Delsarte–Yudin bounds for 48 axes on ℝP⁵ with the Yukawa repulsion exp(−2r)/r

N = 48 undirected axes in ℝ⁶ act as classical particles. Two at an angle θ have the distance r = sin θ. The energy E sums exp(−2r)/r over all 1128 pairs, and E₀ is its minimum.

Bounds are rounded outwards (lower ones down, upper ones up). Gaps come from the printed bounds, and shares of the gap are rounded so that they add up.

Write exp(−2r)/r as f(t), with t = cos²θ. The zonal polynomials of ℝP⁵ are P₁ = (6t − 1)/5, P₂ = (80t² − 48t + 3)/35, P₃ = (112t³ − 120t² + 30t − 1)/21, P₄ = (2304t⁴ − 3584t³ + 1680t² − 240t + 5)/165, … By the addition theorem, each structure factor S_k = 1 + (1/24) Σ_pairs P_k(t) is a sum of squares. For h = Σ c_k P_k,
E = 1152 c₀ − 24 h(1) + Σ_pairs (f − h) + 24 Σ_(k≥1) c_k S_k,
so E₀ ≥ 1152 c₀ − 24 h(1) if h ≤ f and c₁, c₂, … ≥ 0.

Where should h touch f? The uniform moments are ⟨t^j⟩ = 1/6, 1/16, 1/32, … If S₁ to S_m vanished, a particle's 47 partners would have Σ t^j = 48⟨t^j⟩ − 1 = 7, 2, 1/2, … up to j = m. Rule m, the Gauss or Radau quadrature for these sums, puts w partners at each root t of a polynomial. As f's derivatives are nonnegative, its Hermite interpolant there is an h ≤ f. Each has c_k ≥ 0, and proves E₀ ≥ 24 Σ w f. The last column is the rule's own 1 + Σ w P_(m+1)(t), which no real configuration can make negative. All entries are calculated from the unrounded t and w.
m | polynomial | t (w) | f(t) | lower bound | S_(m+1)
1 | 47t − 7 | 0.149 (47) | 0.1713 | 193.20 | −2.2
2 | t(7t − 2) | 0 (22.5), 2/7 (24.5) | 0.1353, 0.2183 | 201.417 | 0.38
At m = 3, 90t² − 19t − 1 has a root outside (0, 1). Rule 2 has S₄ = 2.5, S₅ = −0.13, S₆ = 1.3, S₇ = 1.1, S₈ = 0.96.

For an explicit h of degree 2, round the nodes to 0, 0.3, 0.3 (doubled where h is tangent). Calculated unrounded and shown to 6 decimals, f's divided differences are
order 0: 0.135335, 0.224253, 0.224253
order 1: 0.296391, 0.428213
order 2: 0.439409
h = 0.135335 + 0.296391t + 0.439409t(t − 0.3)
= 0.135335 + 0.164568t + 0.439409t²
= 0.190226 + 0.356844 P₁ + 0.192241 P₂.
Here f − h = t(t − 0.3)² f⁽³⁾(ξ)/6 ≥ 0, h(1) = 0.73931 and E₀ ≥ 201.39.

Rule 2 violates S₅ ≥ 0. Linear programs go further, with h ≤ f proved in interval arithmetic.
degree | k > 2 held at S_k ≈ 0 | nearest shells t (w) with w ≥ 0.01, uncertified | lower bound | next S_k ≤ −0.002 (k ≤ 14) | seconds
5 | 5 | 0.003 (23.05), 0.289 (23.95) | 201.481 | – | 0.05

The best of 1000 numerical descents has, numerically, 9 kinds of site, with t from 0 to 0.447. Its verified energy gives 201.481 ≤ E₀ ≤ 201.958. Random positions average 228.25, so the correlation energy (the amount that the upper bound saves) is 26.29. Relative to the correlation energy, the gap is 33% at degree 1, 2.1% at 2 and 1.8% at 5.

Of the remaining gap of 0.477, Σ (f − h) supplies 56.5% (all shares are uncertified, and from unrounded values). Here the trial's pairs are assigned to the relaxed optimum's nearest shell in t:
r | partners, relaxed | partners, trial | share of gap
0.843 | 23.9 | 22.29 | 44.0%
0.998 | 23.1 | 24.71 | 12.5%
The S_k supply 43.5%. Forbidding P_k at degree 5 adds the last column to the relative gap. A 0 means zero within the solvers' tolerance.
k | c_k | relaxed S_k | trial S_k | share of gap | loss
1 | 0.351 | 0 | 0.00057 | 1.0% | 168%
2 | 0.181 | 0 | 0.021 | 19.0% | 30%
3 | 0 | 0.42 | 0.54 | 0% | 0
4 | 0 | 2.4 | 2.1 | 0% | 0
5 | 0.0216 | 0 | 0.22 | 23.5% | 0.24%

No slack term can exceed the gap, so a ground state has every r ≥ 0.41 (by interval bounds on the last f − h; the trial's least is 0.744) and S₁ ≤ 0.477/(24c₁) ≤ 0.057.